Bounds on the magnetization of the extended Hubbard model on the dimerized zigzag ladder at n = 3/4

Spin-½ electrons move on an infinite one-dimensional lattice with sites A and B in each cell. Each cell's bonds, with the far end's cell offset in brackets, are of three types:
  α (strong): A–B, with t = 1, V = 3
  β (weak): B–A(1), with t = 0.5, V = 1.5
  γ (second neighbours): A–A(1), B–B(1), with t = 0.5, V = 1.5
Each site has four bonds.

  H = Σ_bonds [−t T_ij + V n_i n_j] + Σ_sites U d_i,

with T_ij = Σ_σ (c†_iσ c_jσ + h.c.), n_i = n_i↑ + n_i↓ and d_i = n_i↑ n_i↓. Here U = 8. There are n = 3/4 electrons per site, or 3/2 per cell. Let m be twice the total Sᶻ per site, and e(m) the lowest energy per site at that m. How large can m be in a ground state, with and without a field term −b m?

Bounds are rounded outwards (lower ones down, upper ones up), the lines' intercepts down and trial values Φ up; a tiny safety margin can shift even round values. Percentages come from the printed numbers, and the percentage of saturation is rounded up.

Lower bounds come from Anderson's argument. In a symmetry-averaged state equivalent terms have equal means, so one cell of H − μ Σ n_i − 2bSᶻ has the same mean as any cluster operator h with the same total coefficient for each type of term. That mean is at least the lowest level of h over all particle numbers. All sites are equivalent. The coefficients are optimized on the sites A0 B0 A1 B1, and then on A0 B0 A1 B1 A2 B2 A3, there with T_ij and S_i·S_j allowed on further pairs (S_i the spin at i), in 7 s a point. Sites are named by position, so B1 is site B of cell 1. Upper bounds are from matrix-product states of bond dimension up to 56. The gap between the two is given relative to the energy 0.882 that the lowest trial state gains over uncorrelated sites, filled at random so as to minimize just the on-site terms. These have energy 2.109.

At m = 1/12, with sites numbered from 1 as listed, the coefficients on four sites, at μ = 7.87 and b = 0.17, round to
  h = −(T_12 + T_34)/2 − 0.5 T_23 − (T_13 + T_24)/2 + 4.92(d_1 + d_4)/2 + 11.08(d_2 + d_3)/2 + 3(n_1 n_2 + n_3 n_4)/2 + 1.5 n_2 n_3 + 3(n_1 n_3 + n_2 n_4)/2 − 5.58(n_1 + n_4)/2 − 10.16(n_2 + n_3)/2 − 0.07(Sᶻ_1 + Sᶻ_4)/2 − 0.61(Sᶻ_2 + Sᶻ_3)/2.
With 0, 1, 2, … electrons the lowest levels are about 0.00, −6.04, −9.56, −9.801, −9.29, −6.99, −3.48, 4.41, 14.52. The proved minimum gives e ≥ [−9.8014 + 7.87 × 1.5 + 0.17 × 1/6]/2 ≥ 1.015. A separate certificate, not shown, has less rounded coefficients, and its own minimum over all particle numbers gives 1.018.

At m = 7/12, the coefficients on four sites, at μ = 5.95 and b = 0.92, round to
  h = −(T_12 + T_34)/2 − 0.5 T_23 − (T_13 + T_24)/2 + 8.4(d_1 + d_4)/2 + 7.6(d_2 + d_3)/2 + 3(n_1 n_2 + n_3 n_4)/2 + 1.5 n_2 n_3 + 3(n_1 n_3 + n_2 n_4)/2 − 4.8(n_1 + n_4)/2 − 7.1(n_2 + n_3)/2 − 1.01(Sᶻ_1 + Sᶻ_4)/2 − 2.67(Sᶻ_2 + Sᶻ_3)/2.
The levels are about 0.00, −5.12, −7.340, −7.344, −6.24, −2.26, 3.34, 11.78, 22.20. The proved minimum gives e ≥ [−7.3442 + 5.95 × 1.5 + 0.92 × 7/6]/2 ≥ 1.327.

The table's other lower bounds, including all those on 7 sites, come from separate certificates that are not shown. Unless stated otherwise, what follows uses the better lower bound in each row. Full polarization is m = 3/4. Each certificate holds at every m, as a line of slope b below e(m).
m | lower bound, 4 sites | lower bound, 7 sites | upper bound | gap | the better bound's line
0 | 1.010 | 1.169 | 1.227 | 6.6% | 1.169
1/12 | 1.018 | 1.173 | 1.233 | 6.8% | 1.164 + 0.106m
1/4 | 1.066 | 1.226 | 1.268 | 4.8% | 1.093 + 0.532m
5/12 | 1.189 | 1.326 | 1.368 | 4.8% | 1.058 + 0.643m
1/2 | 1.256 | 1.384 | 1.422 | 4.3% | 1.01 + 0.747m
7/12 | 1.327 | 1.446 | 1.478 | 3.6% | 1.003 + 0.759m
3/4 | 1.499 | 1.577 | 1.593 | 1.8% | –
At full polarization any large enough b will do, so no line is listed.

Without a field, no line may lie above a trial energy at the ground state's m. Here the state with m = 0 reaches 1.227, so m ≤ (1.227 − 1.093)/0.532 ≤ 0.26. That is 35% of saturation at most. By convexity and spin reversal e(0) is the minimum, so full polarization costs at least 1.577 − 1.227 = 0.35 and at most 1.593 − 1.169 = 0.424 per site. To beat the state with m = 5/12, saturation needs b ≥ (1.577 − 1.368)/(1/3) ≥ 0.627.

In a field, m minimizes e − bm. A line a + sm and a trial value Φ of e − bm then require a + (s − b)m ≤ Φ.
  At b = 0.2 the state with m = 1/12 reaches 1.217, so m ≤ (1.217 − 1.058)/(0.643 − 0.2) ≤ 0.36.
  At b = 0.3 the state with m = 1/4 reaches 1.193, so m ≤ (1.193 − 1.058)/(0.643 − 0.3) ≤ 0.40.
  At b = 0.5 the state with m = 1/4 reaches 1.143, so m ≥ (1.143 − 1.164)/(0.106 − 0.5) ≥ 0.05 and m ≤ (1.143 − 1.010)/(0.747 − 0.5) ≤ 0.54.
  At b = 0.6 the state with m = 1/4 reaches 1.118, so m ≥ (1.118 − 1.164)/(0.106 − 0.6) ≥ 0.09 and m ≤ (1.118 − 1.003)/(0.759 − 0.6) ≤ 0.73.

Convexity also brackets the field that holds a given m between chords (lower limits under 0.01 are left out):
  m = 1/12: b ≤ (1.268 − 1.173)/(1/6) ≤ 0.57
  m = 1/4: b ≤ (1.593 − 1.226)/0.5 ≤ 0.74
  m = 5/12: b ≥ (1.326 − 1.268)/(1/6) ≥ 0.34 and b ≤ (1.593 − 1.326)/(1/3) ≤ 0.81
  m = 1/2: b ≥ (1.384 − 1.268)/0.25 ≥ 0.46 and b ≤ (1.593 − 1.384)/0.25 ≤ 0.84
  m = 7/12: b ≥ (1.446 − 1.268)/(1/3) ≥ 0.53 and b ≤ (1.593 − 1.446)/(1/6) ≤ 0.89